Three to six bosons with a Yukawa potential: energy bounds

N bosons move in the three-dimensional continuum at zero total momentum, with H = Σpᵢ²/2m + Σv(rᵢⱼ) and
v(r) = −1.6 exp(−r)/r.
Units are ħ = m = 1. Bound the ground-state energy E for N = 3 to 6, and decide which clusters are stable.

Bounds and ranges are rounded outwards (lower ends down, upper ends up), with pair levels rounded down, and ⟨h⟩ and its terms up. Percentages come from the printed numbers, and those after ≤ are rounded up.

Pair bounds. E is at least the number of pairs times the lowest level of h = −a∇² + v. Dropping each pair's overall motion gives a = 1/(N − 1); the Hall–Post identity Σ(pᵢ − pⱼ)² = NΣpᵢ² − (Σpᵢ)² drops nothing and gives a = 2/N. From above, exp(−Σrᵢⱼ²/2Ns) gives each pair ⟨h⟩ = 3a/4s + ⟨v⟩. Percentages are gaps to the best upper bound, relative to its size.

N = 3. With a = 0.5, E ≥ 3 × (−0.2480) = −0.7440 (584%); with a ≈ 0.6667, E ≥ 3 × (−0.0714) = −0.2142 (97%, 0.02 s). No s was found that makes ⟨h⟩ negative.

N = 4. With a ≈ 0.3333, E ≥ 6 × (−0.728) = −4.368 (338%); with a = 0.5, E ≥ 6 × (−0.248) = −1.488 (49%, 0.01 s). At s = 0.64, E ≤ 6 × (0.5860 − 0.6621) = −0.4566; a function of Σrᵢⱼ² reaches −0.7772.

N = 5. With a = 0.25, E ≥ 10 × (−1.279) = −12.790 (268%); with a = 0.4, E ≥ 10 × (−0.474) = −4.740 (37%, 0.01 s). At s = 0.319, E ≤ 10 × (0.9405 − 1.1864) = −2.4590; a function of Σrᵢⱼ² reaches −2.9955.

N = 6. With a = 0.2, E ≥ 15 × (−1.862) = −27.930 (235%); with a ≈ 0.3333, E ≥ 15 × (−0.728) = −10.920 (31%, 0.01 s). At s = 0.197, E ≤ 15 × (1.270 − 1.715) = −6.675; a function of Σrᵢⱼ² reaches −7.496.

Upper bounds from sums of K Gaussians exp(−Σcᵢⱼrᵢⱼ²), symmetrized as needed:
system | K | E ≤ | gap to the best lower bound | time
N = 3 | 4 | −0.0999 | 105% | 0.09 s
N = 3 | 12 | −0.1086 | 97% | 0.4 s
N = 3 | 32 | −0.1088 | 97% | 2.4 s
N = 4 | 1 | −0.4573 | 103% | 0.01 s
N = 4 | 4 | −0.9844 | 50% | 0.3 s
N = 4 | 10 | −0.9970 | 49% | 1.2 s
N = 4 | 24 | −0.9979 | 49% | 8.3 s
N = 5 | 1 | −2.460 | 66% | 0.02 s
N = 5 | 2 | −3.387 | 39% | 0.4 s
N = 5 | 6 | −3.464 | 37% | 4.0 s
N = 5 | 14 | −3.471 | 37% | 28 s
N = 6 | 1 | −6.703 | 51% | 0.3 s
N = 6 | 2 | −8.235 | 32% | 6.0 s
N = 6 | 4 | −8.321 | 31% | 25 s
N = 6 | 7 | −8.337 | 31% | 109 s
Bases with ⟨H⟩ ≥ 0 are left out. Temple's inequality is not used, as it needs ⟨H²⟩, which for this potential and these states was not available in closed form.

Uncertified moments, in h's lowest level / in the last trial state:
N | ⟨T⟩ | rms r | R: probability of r < R
3 | 1.245 / 1.020 | 2.784 / 2.810 | 0.67: 0.100 / 0.071; 1.8: 0.486 / 0.436; 5.4: 0.949 / 0.953
4 | 4.958 / 4.316 | 1.504 / 1.432 | 0.42: 0.101 / 0.070; 1.1: 0.513 / 0.481; 2.8: 0.947 / 0.968
5 | 12.10 / 10.65 | 1.065 / 1.007 | 0.31: 0.099 / 0.066; 0.78: 0.497 / 0.462; 2: 0.952 / 0.976
6 | 23.66 / 20.89 | 0.8336 / 0.7878 | 0.25: 0.100 / 0.065; 0.62: 0.497 / 0.461; 1.5: 0.944 / 0.972
Dividing ⟨h⟩'s excess by h's even-parity gap bounds the chance that a pair is outside that level: (−0.03626 + 0.0714)/0.0714 ≤ 50% for N = 3, (−0.1663 + 0.248)/0.248 ≤ 33% for N = 4, (−0.3471 + 0.474)/0.474 ≤ 27% for N = 5 and (−0.5558 + 0.728)/0.728 ≤ 24% for N = 6.

Results. Two particles do not bind. For N = 3, −0.2142 ≤ E ≤ −0.1088: bound although no part of it is. For N = 4, −1.488 ≤ E ≤ −0.9979: it is 0.78 to 1.38 below its lowest break-up threshold. For N = 5, −4.740 ≤ E ≤ −3.471: it is 1.9 to 3.8 below its lowest break-up threshold. For N = 6, −10.920 ≤ E ≤ −8.337: it is 3.5 to 7.5 below its lowest break-up threshold.